# A lower bound from local energies: one N–H σ bond and one N–O σ bond of hydroxylamine with its N–O bond stretched to 1.60 Å

Hydroxylamine (H₃NO, SMILES NO), with its N–O bond stretched from 1.43 to 1.60 Å. Bond lengths in Å: N–H4 1.02. We keep 4 electrons in 4 atom-centred combinations of RHF/6-31G* orbitals, and freeze the other 14. They are 1 = sp(N→H4), 2 = s(H4), 3 = sp(N→O), 4 = sp(O→N). Only the Coulomb integrals (pp|qq) and the larger exchange integrals (pq|pq) are kept, and the mean field of the others is included in h. Off-diagonal elements of h that are smaller than 20 millihartree are dropped.

H = Σ h_pq E_pq + ½ Σ (pq|rs) (E_pq E_rs − δ_qr E_ps), where E_pq = a†_p↑ a_q↑ + a†_p↓ a_q↓. It is defined by these rounded integrals, in units of 10 millihartree, with h_pq = h_qp and (pq|rs) = (qp|rs) = (rs|pq). Any others are zero.
h11 = −229, h22 = −155, h33 = −214, h44 = −180, h12 = −43, h13 = −8, h14 = −7, h24 = −4, h34 = −27
(11|11) = 95, (11|22) = 53, (11|33) = 73, (11|44) = 35, (22|22) = 80, (22|33) = 40, (22|44) = 26, (33|33) = 82, (33|44) = 44, (44|44) = 90
(13|13) = 7

Proved bounds are rounded outwards, and the gaps between them come from the printed numbers. Means, estimates and other approximate numbers below are rounded one at a time, so a list of them can miss its exact total in the last digit, and one that shows as zero may just be small. The bounds and gains that are used to compare choices come from unrounded coefficients, so a proof with rounded ones can differ from them. Choices that are combined are tuned again together, so their gains do not simply add.

The aim is to bound the lowest energy E with two up and two down electrons from below, using only a guess at the sizes of the ground state's amplitudes.

## A trial state

For an upper bound use a Gutzwiller state ψ. Start from the determinant with these molecular orbitals, given as unnormalized combinations of orbitals 1 to 4:
two electrons in each of (20, 18, 0, 1) and (0, −1, 13, 20)
Expand it in occupations of the original orbitals, and multiply each term by g_p for every doubly occupied p, with g = (1, 0.7, 0.9, 0.55).
Let z1 be the number of electrons in orbital 1 minus one, m1 its up electrons minus its down electrons, and so on. Summing exactly over the determinants of ψ gives, after rounding,
⟨z⟩ ≈ (0.23, −0.23, −0.12, 0.12)
⟨z²⟩ ≈ (0.45, 0.45, 0.35, 0.35)
The off-diagonal elements of h contribute −133.43 to its energy and the rest of H −488.71, both rounded up, so E ≤ −622.14.

## One square for each pair of determinants

Choose any positive number u_I for each determinant I. If H connects I and J by the element t, take the vector v = u_J |I⟩ ± u_I |J⟩, with the sign of t. The nonnegative operator |t| v v†/(u_I u_J) has that same element, and has |t| u_J/u_I and |t| u_I/u_J on its diagonal. Subtracting one of these for every such pair leaves a diagonal operator, with the values
e_I = H_II − Σ_J |H_IJ| u_J/u_I, summed over J ≠ I.
So E is at least the lowest of these local energies, which is Barta's inequality. The off-diagonal elements of H are the h_pq, for an electron that moves between p and q, and the exchange integrals (pq|pq), for two opposite spins that change places or a pair that moves. Measure the local energies from −514, the lowest H_II, and write a determinant by what each orbital holds.

Taking every u = 1 gives Gershgorin's bound.

The lowest local energies are those of these determinants, and of any with the same sum:
|↑↓↑↓⟩: 0 − 2·43 − 2·27 − 2·7 = −154
|↑↓↓↑⟩: 7 − 2·43 − 2·27 − 2·8 − 2·4 − 7 = −164
|2002⟩: 21 − 2·43 − 2·27 − 2·8 − 2·4 − 7 = −150
So E ≥ −514 − 164 = −678. The mean local energy, weighted by u², is about −75.53.
That mean is the energy of u itself when the signs are ignored, so no choice of u can give a bound above it.

## Improving the guess

Raising u for a determinant raises its own local energy and lowers its neighbours'. So u should grow where the local energy is lowest. Take u to be a product of factors g^f, like a Jastrow factor, where each f is a simple function of the occupations. These are the families to try:
- each orbital's charge: z1, z2, z3, z4
- Gutzwiller factors: z1², z2², z3², z4²
- spins across the strong hops: m1 m2, m3 m4
- charges across the strong hops: z1 z2, z3 z4
- both ends of a strong hop charged: z1² z2², z3² z4²
- other pairs of charges: z1 z3, z1 z4, z2 z3, z2 z4
- other coupled spins: m1 m3, m1 m4, m2 m4
A family is promising if it accounts for much of the variation in the local energy. So each round shows the share of its variance, weighted by u², that a least-squares fit gains from the family. But the bound depends only on the lowest local energies, so a family helps only if it tells those determinants from their neighbours. The last column is the lowest local energy with that family added, when all the g are tuned to make it highest (computed, not proved). We take the best by that column, for up to four rounds. After each choice we tune the g with a preference for values near 1, round them, and then adjust them in steps of 0.01 to raise the bound. That preference, as well as the rounding, can leave the bound below the value in the table.

## Round 1

| family | share of the variance | lowest local energy |
| --- | --- | --- |
| each orbital's charge | 14% | −164.0 |
| Gutzwiller factors | 22% | −157.1 |
| spins across the strong hops | 42% | −155.5 |
| charges across the strong hops | 27% | −158.5 |
| both ends of a strong hop charged | 1% | −158.1 |
| other pairs of charges | 64% | −153.0 |
| other coupled spins | 11% | −152.1 |

Take other coupled spins. Tuning, rounding and adjusting the g gives
u = 1.05^(m1 m3) · 2.07^(m1 m4) · 2^(m2 m4)

The lowest local energies are those of these determinants, and of any with the same sum, where the ratios are shown rounded:
|↑↓↑↓⟩: 0 − 154·0.9857 ≈ −151.80
|↑↓↓↑⟩: 7 − 140·1.0145 − 16·0.5072 − 8·0.9662 − 7·0.2334 ≈ −152.51
|↑↑↓↓⟩: 7 − 14·4.3470 − 16·2.1735 − 8·4.1400 − 7·4.2849 ≈ −151.75
So E ≥ −514 − 152.51 = −666.51. The mean local energy, weighted by u², is about −75.16.

## Round 2

| family | share of the variance | lowest local energy |
| --- | --- | --- |
| each orbital's charge | 11% | −152.1 |
| Gutzwiller factors | 49% | −144.5 |
| spins across the strong hops | 49% | −147.6 |
| charges across the strong hops | 24% | −148.7 |
| both ends of a strong hop charged | 6% | −148.4 |
| other pairs of charges | 69% | −142.3 |

Take other pairs of charges. Tuning, rounding and adjusting the g gives
u = 1.7^(m1 m3) · 2.9^(m1 m4) · 1.71^(m2 m4) · 1.84^(z1 z3) · 4.65^(z1 z4) · 0.65^(z2 z3) · 1.81^(z2 z4)

The lowest local energies are those of these determinants, and of any with the same sum, where the ratios are shown rounded:
|↑↓↑↓⟩: 0 − 140·0.9976 − 14·0.2145 ≈ −142.67
|2002⟩: 21 − 140·1.1019 − 16·0.3581 − 8·0.3502 − 7·0.1095 ≈ −142.56
|0022⟩: 74 − 14·5.3401 − 7·9.1355 − 16·3.2714 − 8·3.1993 ≈ −142.65
So E ≥ −514 − 142.67 = −656.67. The mean local energy, weighted by u², is about −99.81.

## Round 3

| family | share of the variance | lowest local energy |
| --- | --- | --- |
| each orbital's charge | 25% | −142.1 |
| Gutzwiller factors | 34% | −127.0 |
| spins across the strong hops | 34% | −127.0 |
| charges across the strong hops | 34% | −127.0 |
| both ends of a strong hop charged | 33% | −128.7 |

Take Gutzwiller factors. Tuning, rounding and adjusting the g gives
u = 1.64^(m1 m3) · 2.67^(m1 m4) · 1.64^(m2 m4) · 1.62^(z1 z3) · 2.09^(z1 z4) · 1.47^(z2 z3) · 1.63^(z2 z4) · 0.82^(z1²) · 1.17^(z2²) · 1.04^(z3²) · 0.73^(z4²)

The lowest local energies are those of these determinants, and of any with the same sum, where the ratios are shown rounded:
|20↑↓⟩: 10 − 43·1.0500 − 43·1.0347 − 27·0.8833 − 27·0.6525 − 8·0.3231 − 7·0.3330 − 4·0.2985 ≈ −127.22
|2002⟩: 21 − 86·0.8959 − 54·1.1321 − 16·0.3770 − 8·0.3788 − 7·0.1059 ≈ −126.98
|↑↓02⟩: 35 − 43·1.11625 − 27·1.32685 − 43·0.82459 − 27·1.30758 − 8·0.37725 − 7·0.42280 − 4·0.40835 ≈ −127.20
So E ≥ −514 − 127.22 = −641.22. The mean local energy, weighted by u², is about −106.80.

## Round 4

| family | share of the variance | lowest local energy |
| --- | --- | --- |
| each orbital's charge | 62% | −115.6 |
| spins across the strong hops | 0% | −127.0 |
| charges across the strong hops | 0% | −127.0 |
| both ends of a strong hop charged | 1% | −125.3 |

Take each orbital's charge. Tuning, rounding and adjusting the g gives
u = 1.66^(m1 m3) · 2.55^(m1 m4) · 1.55^(m2 m4) · 1.6^(z1 z3) · 2^(z1 z4) · 1.55^(z2 z3) · 1.71^(z2 z4) · 0.83^(z1²) · 0.71^(z4²) · 1.02^(z1) · 0.78^(z2) · 1.04^(z3) · 1.21^(z4)

The lowest local energies are those of these determinants, and of any with the same sum, where the ratios are shown rounded:
|↑↓↑↓⟩: 0 − 43·1.0757 − 43·0.6290 − 27·0.8187 − 27·0.6048 − 7·0.3464 − 7·0.2462 ≈ −115.88
|2002⟩: 21 − 86·0.81315 − 54·1.06842 − 16·0.38195 − 8·0.32311 − 7·0.10818 ≈ −116.08
|2200⟩: 133 − 7·9.9906 − 14·4.3197 − 8·7.4724 − 16·3.6705 ≈ −115.92
So E ≥ −514 − 116.08 = −630.08. The mean local energy, weighted by u², is about −111.92.

## Where the slack is

The bound is about 7.94 below the upper bound. In ψ the squares account for 6.87 of that, and local energies above the lowest for 1.06. Rounding accounts for the remaining 0.01. A perfect u would make all the local energies equal, and give about −626.92 (computed, not proved), which is the lowest energy if every off-diagonal element of H is made negative. The rest of the way to E is the price of ignoring the signs, which can't all be favourable around every loop of moves.

## Result

So −630.08 ≤ E ≤ −622.14 is proved for this Hamiltonian. The window is 7.94 wide (about 79 millihartree). Diagonalizing in floating point gives E ≈ −622.67, which isn't part of the proof.

# The same method for one N–H σ bond and one N–O σ bond of hydroxylamine with its N–O bond stretched to 1.85 Å

Hydroxylamine (H₃NO, SMILES NO), with its N–O bond stretched from 1.43 to 1.85 Å. Bond lengths in Å: N–H4 1.02. We keep 4 electrons in 4 atom-centred combinations of RHF/6-31G* orbitals, and freeze the other 14. They are 1 = sp(N→H4), 2 = s(H4), 3 = p(N→O), 4 = p(O→N). Only the Coulomb integrals (pp|qq) and the larger exchange integrals (pq|pq) are kept, and the mean field of the others is included in h. Off-diagonal elements of h that are smaller than 20 millihartree are dropped.

H = Σ h_pq E_pq + ½ Σ (pq|rs) (E_pq E_rs − δ_qr E_ps), where E_pq = a†_p↑ a_q↑ + a†_p↓ a_q↓. It is defined by these rounded integrals, in units of 10 millihartree, with h_pq = h_qp and (pq|rs) = (qp|rs) = (rs|pq). Any others are zero.
h11 = −223, h22 = −153, h33 = −201, h44 = −160, h12 = −43, h13 = −6, h14 = −4, h24 = −3, h34 = −17
(11|11) = 95, (11|22) = 53, (11|33) = 71, (11|44) = 31, (22|22) = 80, (22|33) = 40, (22|44) = 23, (33|33) = 76, (33|44) = 37, (44|44) = 83
(13|13) = 7

The aim is to bound the lowest energy E with two up and two down electrons from below, using only a guess at the sizes of the ground state's amplitudes.

## A trial state

For an upper bound use a Gutzwiller state ψ. Start from the determinant with these molecular orbitals, given as unnormalized combinations of orbitals 1 to 4:
two electrons in each of (10, 9, 0, 0) and (0, −1, 9, 20)
Expand it in occupations of the original orbitals, and multiply each term by g_p for every doubly occupied p, with g = (1, 0.7, 1, 0.3).
Summing exactly over the determinants of ψ gives, after rounding,
⟨z⟩ ≈ (0.23, −0.23, −0.10, 0.09)
⟨z²⟩ ≈ (0.45, 0.45, 0.25, 0.24)
The off-diagonal elements of h contribute −111.37 to its energy and the rest of H −466.99, both rounded up, so E ≤ −578.36.

## One square for each pair of determinants

The off-diagonal elements of H are the h_pq, for an electron that moves between p and q, and the exchange integrals (pq|pq), for two opposite spins that change places or a pair that moves. Measure the local energies from −489, the lowest H_II, and write a determinant by what each orbital holds.

Taking every u = 1 gives Gershgorin's bound.

The lowest local energies are those of these determinants, and of any with the same sum:
|↑↓↑↓⟩: 0 − 2·43 − 2·17 − 2·4 = −128
|↑↓↓↑⟩: 7 − 2·43 − 2·17 − 2·6 − 7 − 2·3 = −138
|20↑↓⟩: 11 − 2·43 − 2·17 − 6 − 4 − 3 = −122
So E ≥ −489 − 138 = −627. The mean local energy, weighted by u², is about −54.78.

## Improving the guess

Take u to be a product of factors g^f, like a Jastrow factor, where each f is a simple function of the occupations. These are the families to try:
- each orbital's charge: z1, z2, z3, z4
- Gutzwiller factors: z1², z2², z3², z4²
- spins across the strong hops: m1 m2, m3 m4
- charges across the strong hops: z1 z2, z3 z4
- both ends of a strong hop charged: z1² z2², z3² z4²
- other pairs of charges: z1 z3, z1 z4, z2 z3, z2 z4
- other coupled spins: m1 m3, m1 m4, m2 m4
The last column is the lowest local energy with that family added, when all the g are tuned to make it highest (computed, not proved).

## Round 1

| family | share of the variance | lowest local energy |
| --- | --- | --- |
| each orbital's charge | 14% | −138.0 |
| Gutzwiller factors | 26% | −129.3 |
| spins across the strong hops | 40% | −127.0 |
| charges across the strong hops | 23% | −130.8 |
| both ends of a strong hop charged | 2% | −130.3 |
| other pairs of charges | 63% | −129.1 |
| other coupled spins | 10% | −126.8 |

Take other coupled spins. Tuning, rounding and adjusting the g gives
u = 1.11^(m1 m3) · 2.25^(m1 m4) · 2.05^(m2 m4)

The lowest local energies are those of these determinants, and of any with the same sum, where the ratios are shown rounded:
|↑↓↑↓⟩: 0 − 128·0.9888 ≈ −126.57
|↑↓↓↑⟩: 7 − 120·1.01133 − 12·0.49333 − 6·0.91111 − 7·0.19753 ≈ −127.13
|↑↑↓↓⟩: 7 − 8·5.12 − 7·5.06 − 12·2.50 − 6·4.61 ≈ −127.04
So E ≥ −489 − 127.13 = −616.13. The mean local energy, weighted by u², is about −54.86.

## Round 2

| family | share of the variance | lowest local energy |
| --- | --- | --- |
| each orbital's charge | 12% | −126.8 |
| Gutzwiller factors | 54% | −118.9 |
| spins across the strong hops | 53% | −120.7 |
| charges across the strong hops | 22% | −122.0 |
| both ends of a strong hop charged | 8% | −121.5 |
| other pairs of charges | 70% | −120.3 |

Take Gutzwiller factors. Tuning, rounding and adjusting the g gives
u = 1.61^(m1 m3) · 2.51^(m1 m4) · 1.55^(m2 m4) · 0.54^(z1²) · 1.81^(z2²) · 1.81^(z3²) · 0.5^(z4²)

The lowest local energies are those of these determinants, and of any with the same sum, where the ratios are shown rounded:
|↑↑↓↓⟩: 7 − 12·3.950 − 7·6.300 − 6·3.521 − 8·1.691 ≈ −119.15
|2002⟩: 25 − 86·1.02312 − 34·1.10497 − 12·0.63548 − 7·1.00000 − 6·0.71289 ≈ −119.46
|0↑↓2⟩: 58 − 43·2.082 − 17·2.335 − 6·3.352 − 4·3.682 − 3·3.620 − 4·0.591 ≈ −119.29
So E ≥ −489 − 119.47 = −608.47. The mean local energy, weighted by u², is about −55.30.

## Round 3

| family | share of the variance | lowest local energy |
| --- | --- | --- |
| each orbital's charge | 12% | −106.5 |
| spins across the strong hops | 0% | −118.9 |
| charges across the strong hops | 21% | −111.8 |
| both ends of a strong hop charged | 0% | −113.5 |
| other pairs of charges | 23% | −104.6 |

Take other pairs of charges. Tuning, rounding and adjusting the g gives
u = 1.68^(m1 m3) · 2.8^(m1 m4) · 1.69^(m2 m4) · 0.82^(z1²) · 1.17^(z2²) · 0.96^(z3²) · 0.67^(z4²) · 1.67^(z1 z3) · 2.15^(z1 z4) · 1.51^(z2 z3) · 1.66^(z2 z4)

The lowest local energies are those of these determinants, and of any with the same sum, where the ratios are shown rounded:
|↑↓↑↓⟩: 0 − 86·0.94615 − 34·0.63432 − 8·0.25201 ≈ −104.95
|↑↓↓↑⟩: 7 − 86·0.97283 − 34·0.65220 − 12·0.28283 − 6·0.28502 − 7·0.12755 ≈ −104.84
|↑↓02⟩: 37 − 43·1.124 − 43·0.819 − 17·1.576 − 17·1.533 − 6·0.397 − 4·0.434 − 3·0.413 ≈ −104.76
So E ≥ −489 − 104.96 = −593.96. The mean local energy, weighted by u², is about −86.09.

## Round 4

| family | share of the variance | lowest local energy |
| --- | --- | --- |
| each orbital's charge | 57% | −94.3 |
| spins across the strong hops | 0% | −104.6 |
| charges across the strong hops | 0% | −104.6 |
| both ends of a strong hop charged | 1% | −103.1 |

Take each orbital's charge. Tuning, rounding and adjusting the g gives
u = 1.71^(m1 m3) · 2.66^(m1 m4) · 1.58^(m2 m4) · 0.84^(z1²) · 0.98^(z2²) · 0.9^(z3²) · 0.66^(z4²) · 1.62^(z1 z3) · 2.03^(z1 z4) · 1.6^(z2 z3) · 1.76^(z2 z4) · 1.01^(z1) · 0.78^(z2) · 1.02^(z3) · 1.24^(z4)

The lowest local energies are those of these determinants, and of any with the same sum, where the ratios are shown rounded:
|↑↓↑↓⟩: 0 − 43·1.0494 − 43·0.6259 − 17·0.7109 − 17·0.4811 − 4·0.3301 − 4·0.2190 ≈ −94.50
|2002⟩: 25 − 86·0.82353 − 34·1.21564 − 12·0.38964 − 6·0.33354 − 7·0.09668 ≈ −94.51
|02↑↓⟩: 65 − 43·1.5977 − 43·1.5486 − 17·0.6339 − 17·0.5566 − 3·0.5274 − 6·0.2493 − 4·0.2126 ≈ −94.46
So E ≥ −489 − 94.51 = −583.51. The mean local energy, weighted by u², is about −90.59.

## Where the slack is

The bound is about 5.15 below the upper bound. In ψ the squares account for 4.50 of that, and local energies above the lowest for 0.65. A perfect u would make all the local energies equal, and give about −581.13 (computed, not proved), which is the lowest energy if every off-diagonal element of H is made negative. The rest of the way to E is the price of ignoring the signs, which can't all be favourable around every loop of moves.

## Result

So −583.51 ≤ E ≤ −578.36 is proved for this Hamiltonian. The window is 5.15 wide (about 52 millihartree). Diagonalizing in floating point gives E ≈ −578.89, which isn't part of the proof.

# The same method for one N–H σ bond and one N–O σ bond of hydroxylamine with its N–O bond stretched to 2.95 Å

Hydroxylamine (H₃NO, SMILES NO), with its N–O bond stretched from 1.43 to 2.95 Å. Bond lengths in Å: N–H4 1.02. We keep 4 electrons in 4 atom-centred combinations of RHF/6-31G* orbitals, and freeze the other 14. They are 1 = sp(N→H4), 2 = s(H4), 3 = p(N→O), 4 = p(O→N). Only the Coulomb integrals (pp|qq) and the larger exchange integrals (pq|pq) are kept, and the mean field of the others is included in h. Off-diagonal elements of h that are smaller than 20 millihartree are dropped.

H = Σ h_pq E_pq + ½ Σ (pq|rs) (E_pq E_rs − δ_qr E_ps), where E_pq = a†_p↑ a_q↑ + a†_p↓ a_q↓. It is defined by these rounded integrals, in units of 10 millihartree, with h_pq = h_qp and (pq|rs) = (qp|rs) = (rs|pq). Any others are zero.
h11 = −208, h22 = −146, h33 = −178, h44 = −119, h12 = −43, h13 = −2, h34 = −3
(11|11) = 95, (11|22) = 53, (11|33) = 69, (11|44) = 19, (22|22) = 80, (22|33) = 40, (22|44) = 16, (33|33) = 68, (33|44) = 21, (44|44) = 74
(13|13) = 7

The aim is to bound the lowest energy E with two up and two down electrons from below, using only a guess at the sizes of the ground state's amplitudes.

## A trial state

For an upper bound use a Gutzwiller state ψ. Start from the determinant with these molecular orbitals, given as unnormalized combinations of orbitals 1 to 4:
two electrons in each of (20, 17, 2, 0) and (0, 0, 3, 10)
Expand it in occupations of the original orbitals, and multiply each term by g_p for every doubly occupied p, with g = (0.9, 0.75, 0.35, 0.05).
Summing exactly over the determinants of ψ gives, after rounding,
⟨z⟩ ≈ (0.20, −0.20, −0.01, 0.01)
⟨z²⟩ ≈ (0.43, 0.43, 0.02, 0.02)
The off-diagonal elements of h contribute −84.36 to its energy and the rest of H −425.97, both rounded up, so E ≤ −510.33.

## One square for each pair of determinants

The off-diagonal elements of H are the h_pq, for an electron that moves between p and q, and the exchange integrals (pq|pq), for two opposite spins that change places or a pair that moves. Measure the local energies from −440, the lowest H_II, and write a determinant by what each orbital holds.

Taking every u = 1 gives Gershgorin's bound.

The lowest local energies are those of these determinants, and of any with the same sum:
|↑↓↑↓⟩: 0 − 2·43 − 2·3 = −92
|↑↓↓↑⟩: 7 − 2·43 − 7 − 2·3 − 2·2 = −96
|20↑↓⟩: 12 − 2·43 − 2·3 − 2 = −82
So E ≥ −440 − 96 = −536. The mean local energy, weighted by u², is about −19.53.

## Improving the guess

Take u to be a product of factors g^f, like a Jastrow factor, where each f is a simple function of the occupations. These are the families to try:
- each orbital's charge: z1, z2, z3, z4
- Gutzwiller factors: z1², z2², z3², z4²
- spins across the strong hops: m1 m2
- charges across the strong hops: z1 z2
- both ends of a strong hop charged: z1² z2²
- other pairs of charges: z1 z3, z1 z4, z2 z3, z3 z4
- other coupled spins: m1 m3, m3 m4
The last column is the lowest local energy with that family added, when all the g are tuned to make it highest (computed, not proved).

## Round 1

| family | share of the variance | lowest local energy |
| --- | --- | --- |
| each orbital's charge | 16% | −96.0 |
| Gutzwiller factors | 37% | −85.5 |
| spins across the strong hops | 24% | −88.6 |
| charges across the strong hops | 14% | −89.4 |
| both ends of a strong hop charged | 2% | −89.4 |
| other pairs of charges | 41% | −87.5 |
| other coupled spins | 32% | −85.4 |

Take other coupled spins. Tuning, rounding and adjusting the g gives
u = 1.03^(m1 m3) · 0.31^(m3 m4)

The lowest local energies are those of these determinants, and of any with the same sum, where the ratios are shown rounded:
|↑↓↑↓⟩: 0 − 86·0.9709 − 6·0.3010 ≈ −85.30
|↑↓↓↑⟩: 7 − 86·1.0300 − 10·0.3193 − 7·0.0961 ≈ −85.45
|2002⟩: 31 − 93·1.000 − 6·3.226 − 4·0.971 ≈ −85.24
So E ≥ −440 − 85.45 = −525.45. The mean local energy, weighted by u², is about −54.09.

## Round 2

| family | share of the variance | lowest local energy |
| --- | --- | --- |
| each orbital's charge | 22% | −85.3 |
| Gutzwiller factors | 25% | −82.1 |
| spins across the strong hops | 19% | −82.7 |
| charges across the strong hops | 5% | −83.2 |
| both ends of a strong hop charged | 17% | −82.9 |
| other pairs of charges | 18% | −83.9 |

Take Gutzwiller factors. Tuning, rounding and adjusting the g gives
u = 1.03^(m1 m3) · 0.32^(m3 m4) · 1.26^(z1²) · 0.75^(z2²) · 1.08^(z3²) · 1.38^(z4²)

The lowest local energies are those of these determinants, and of any with the same sum, where the ratios are shown rounded:
|↑↓↓↑⟩: 7 − 86·0.9734 − 6·0.4912 − 4·0.4485 − 7·0.1024 ≈ −82.17
|20↑↓⟩: 12 − 43·1.08995 − 43·1.02738 − 6·0.47693 − 2·0.27429 ≈ −82.46
|2002⟩: 31 − 86·1.0582 − 6·2.0968 − 7·1.0000 − 4·0.7135 ≈ −82.44
So E ≥ −440 − 82.46 = −522.46. The mean local energy, weighted by u², is about −43.54.

## Round 3

| family | share of the variance | lowest local energy |
| --- | --- | --- |
| each orbital's charge | 14% | −72.4 |
| spins across the strong hops | 0% | −82.1 |
| charges across the strong hops | 13% | −80.7 |
| both ends of a strong hop charged | 1% | −81.2 |
| other pairs of charges | 16% | −79.6 |

Take each orbital's charge. Tuning, rounding and adjusting the g gives
u = 1.03^(m1 m3) · 0.33^(m3 m4) · 1.13^(z1²) · 0.73^(z2²) · 0.86^(z3²) · 1.19^(z4²) · 1.14^(z1) · 0.9^(z2) · 0.89^(z3) · 1.12^(z4)

The lowest local energies are those of these determinants, and of any with the same sum, where the ratios are shown rounded:
|↑↓↑↓⟩: 0 − 43·1.0144 − 43·0.6323 − 3·0.4126 − 3·0.2606 ≈ −72.83
|20↑↓⟩: 12 − 43·0.985765 − 43·0.929178 − 3·0.424998 − 3·0.268368 − 2·0.196074 ≈ −72.81
|2002⟩: 31 − 86·0.9571 − 6·2.3529 − 7·0.6095 − 4·0.7800 ≈ −72.81
So E ≥ −440 − 72.83 = −512.83. The mean local energy, weighted by u², is about −54.18.

## Round 4

| family | share of the variance | lowest local energy |
| --- | --- | --- |
| spins across the strong hops | 0% | −72.4 |
| charges across the strong hops | 16% | −71.5 |
| both ends of a strong hop charged | 2% | −71.7 |
| other pairs of charges | 19% | −70.8 |

Take other pairs of charges. Tuning, rounding and adjusting the g gives
u = 1.04^(m1 m3) · 0.31^(m3 m4) · 0.94^(z1²) · 0.88^(z2²) · 0.54^(z3²) · 0.79^(z4²) · 1.16^(z1) · 0.91^(z2) · 0.86^(z3) · 1.11^(z4) · 1.38^(z1 z3) · 1.14^(z1 z4) · 1.44^(z2 z3) · 0.94^(z3 z4)

The lowest local energies are those of these determinants, and of any with the same sum, where the ratios are shown rounded:
|↑↓↑↓⟩: 0 − 43·1.0139 − 43·0.6240 − 3·0.1746 − 3·0.1048 ≈ −71.27
|↑↓↓↑⟩: 7 − 43·1.0966 − 43·0.6749 − 7·0.0961 − 3·0.1888 − 3·0.1134 − 2·0.1600 − 2·0.0879 ≈ −71.25
|2002⟩: 31 − 86·0.7972 − 6·4.6295 − 4·1.1097 − 7·0.1802 ≈ −71.04
So E ≥ −440 − 71.27 = −511.27. The mean local energy, weighted by u², is about −66.55.

## Where the slack is

The bound is about 0.94 below the upper bound. In ψ the squares account for 0.52 of that, and local energies above the lowest for 0.41. Rounding accounts for the remaining 0.01. A perfect u would make all the local energies equal, and give about −510.67 (computed, not proved), which is the lowest energy if every off-diagonal element of H is made negative. The rest of the way to E is the price of ignoring the signs, which can't all be favourable around every loop of moves.

## Result

So −511.27 ≤ E ≤ −510.33 is proved for this Hamiltonian. The window is 0.94 wide (about 9.4 millihartree). Diagonalizing in floating point gives E ≈ −510.64, which isn't part of the proof.